Particular solutions in a convex hexagon

The vertices are A(0, 0), B(4, 0), C(5, 1), D(5, 4), E(1, 5) and F(0, 3), anticlockwise. Enclose the lowest eigenvalues of the continuum −∇² with hard walls.

Bounds are rounded outwards (lower ones down, upper ones up), and the relative error ε is rounded up.

In polar coordinates about a corner, with θ = 0 on the next side and continuous across the polygon, write [ν] = J_ν(0.944r) sin νθ. If ν is a multiple of 180°/angle, this vanishes on both adjacent sides. The sum u of the terms below solves −∇²u = 0.944²u exactly, and is fitted to be small on the walls. Every fit starts from an accurate finite-element estimate of the level.

corner | angle | terms | r, θ at (2.5, 2.5) | value there
A | 90° | −2.63[2] − 1.98[4] | 3.536, 45.0° | −1.24988
B | 135° | 1.07[4/3] − 0.1[8/3] | 2.915, 76.0° | 0.53658
C | 135° | 1.52[4/3] + 1.73[8/3] | 2.915, 59.0° | 0.96775
D | 104.04° | 0.56[1.730] + 1.17[3.460] | 2.915, 45.0° | 0.36167
E | 102.53° | −0.91[1.756] + 2.91[3.511] | 2.915, 57.5° | −0.63289
F | 153.43° | 0.91[1.173] + 1.66[2.346] − 4.99[3.519] | 2.550, 78.7° | 1.01318

side | u at its midpoint, corner by corner | proved bound on its size along the side
AB | −0.2187 − 0.3738 + 0.8804 − 0.2921 = −0.0042 | 0.0094
BC | −0.4383 − 0.0901 − 0.6479 + 1.1799 = 0.0036 | 0.0074
CD | −0.6599 + 0.2639 − 1.1161 + 1.5109 = −0.0012 | 0.0069
DE | 0.5316 − 0.0484 + 0.9403 − 1.4365 = −0.0130 | 0.018
EF | −0.0266 − 0.2086 − 0.1519 + 0.3932 = 0.0061 | 0.011
FA | 0.0824 − 0.6553 + 0.2038 + 0.3688 = −0.0003 | 0.018

On the disc of radius 2.05 about (2.5, 2.5), the angular mean of u is 0.996 J₀(0.944r), whose square integrates to 0.996²π×2.05²(J₀² + J₁²), with J₀ = 0.261 and J₁ = 0.580 at the rim. So ‖u‖ ≥ 2.30. Then ε = (wall maximum)√area/‖u‖ ≤ 0.018√21.5/2.30 ≤ 0.037, and Moler–Payne puts a level between 0.944²/(1 ± ε), in [0.859, 0.926]. It is λ₁, since finite elements prove λ₂ ≥ 2.12. Longer sums, with the wavenumber refitted, give:

terms | relative error ε | lower | upper | time
16 | 0.029 | 0.866 | 0.919 | 0.1 s
24 | 0.0014 | 0.8907 | 0.8933 | 0.2 s
32 | 3.5×10⁻⁵ | 0.891964 | 0.892027 | 0.2 s
40 | 2.3×10⁻⁶ | 0.8919934 | 0.8919976 | 0.3 s
48 | 1.2×10⁻⁷ | 0.89199537 | 0.89199560 | 0.3 s

With one corner left out and all 32 terms placed at the others, ε is 0.023 without F (ν = 1.173), 0.016 without B (ν = 4/3), 0.013 without C (ν = 4/3), 0.0035 without D (ν = 1.730), 0.0029 without E (ν = 1.756) and 0.00039 without A (ν = 2).

Higher levels are enclosed in the same way, and numbered by finite-element bounds on their neighbours.

level | the one before ≤ | the next ≥ | ε, 48 terms | enclosure
2 | 0.892 | 2.31 | 9.9×10⁻⁷ | 2.1407559 to 2.1407602
3 | 2.15 | 3.67 | 3.0×10⁻⁷ | 2.3373822 to 2.3373837
4 | 2.34 | 4.10 | 2.9×10⁻⁶ | 3.724607 to 3.724629